Particular solutions in a notched octagon

The vertices are A(0, 0), B(1, 0), C(9, 1), D(9, 2), E(7, 3), F(5, 2), G(4, 3) and H(0, 1), anticlockwise. Enclose the lowest eigenvalues of the continuum −∇² with hard walls.

Bounds are rounded outwards (lower ones down, upper ones up), and the relative error ε is rounded up.

In polar coordinates about a corner, with θ = 0 on the next side and continuous across the polygon, write [ν] = J_ν(1.6r) sin νθ. If ν is a multiple of 180°/angle, this vanishes on both adjacent sides. The sum u of the terms below solves −∇²u = 1.6²u exactly, and is fitted to be small on the walls. Every fit starts from an accurate finite-element estimate of the level.

corner | angle | terms | r, θ at (3.5, 1.5) | value there
A | 90° | 1.17[2] | 3.808, 23.2° | −0.2202
B | 172.87° | −1.04[1.041] − 1.57[2.082] + 0.19[3.124] | 2.915, 23.8° | −0.0449
C | 97.13° | −0.77[1.853] | 5.523, 84.8° | −0.0462
D | 116.57° | 1.07[1.544] + 2.33[3.088] | 5.523, 31.8° | −0.3448
E | 126.87° | −0.65[1.419] − 0.49[2.838] | 3.808, −3.4° | −0.0154
F | 251.57° | 0.75[0.716] + 0.45[1.431] − 0.89[2.147] + 1.33[2.862] + 0.32[3.578] | 1.581, 63.4° | 0.1537
G | 108.43° | 2.66[1.660] + 0.44[3.320] | 1.581, 45.0° | 1.3430
H | 116.57° | 0.88[1.544] − 1.48[3.088] | 3.536, 98.1° | 0.1738

side | u at its midpoint, corner by corner | proved bound on its size along the side
AB | 0.002 − 0.339 + 0.006 + 0.449 − 0.217 + 0.128 = 0.029 | 0.031
BC | −0.024 − 0.383 − 0.054 + 0.771 + 0.059 − 0.374 = −0.005 | 0.048
CD | −0.015 + 0.049 + 0.081 + 0.463 − 0.334 − 0.253 = −0.009 | 0.022
DE | −0.143 + 0.106 − 0.339 − 0.359 + 0.784 − 0.045 = 0.004 | 0.034
EF | 0.193 − 0.237 + 0.093 + 0.684 − 0.803 + 0.069 = −0.001 | 0.026
FG | −0.049 + 0.430 + 0.095 − 0.488 + 0.176 − 0.170 = −0.006 | 0.026
GH | 0.245 − 0.744 − 0.008 + 0.497 − 0.059 + 0.079 = 0.010 | 0.027
HA | 0.101 + 0.003 − 0.371 + 0.007 + 0.305 − 0.074 = −0.029 | 0.030

On the disc of radius 1.1 about (3.5, 1.5), the angular mean of u is 0.999 J₀(1.6r), whose square integrates to 0.999²π×1.1²(J₀² + J₁²), with J₀ = 0.363 and J₁ = 0.581 at the rim. So ‖u‖ ≥ 1.33. Then ε = (wall maximum)√area/‖u‖ ≤ 0.048√16.5/1.33 ≤ 0.15, and Moler–Payne puts a level between 1.6²/(1 ± ε), in [2.22, 3.02]. It is λ₁, since finite elements prove λ₂ ≥ 3.25. Longer sums, with the wavenumber refitted, give:

terms | relative error ε | lower | upper | time
24 | 0.028 | 2.54 | 2.70 | 0.6 s
32 | 0.0068 | 2.601 | 2.637 | 0.7 s
40 | 0.0037 | 2.609 | 2.629 | 0.8 s
48 | 0.0019 | 2.6140 | 2.6240 | 0.9 s

With one corner left out and all 40 terms placed at the others, ε is 0.47 without F (ν = 0.716), 0.022 without G (ν = 1.660), 0.0068 without E (ν = 1.419), 0.0056 without B (ν = 1.041), 0.0053 without A (ν = 2), 0.0037 without H (ν = 1.544), 0.0034 without C (ν = 1.853) and 0.0026 without D (ν = 1.544).

Higher levels are enclosed in the same way, and numbered by finite-element bounds on their neighbours.

level | the one before ≤ | the next ≥ | ε, 48 terms | enclosure
2 | 2.62 | 4.17 | 0.00088 | 3.2935 to 3.2994
3 | 3.30 | 5.20 | 0.0031 | 4.242 to 4.269
4 | 4.26 | 6.28 | 0.0040 | 5.304 to 5.348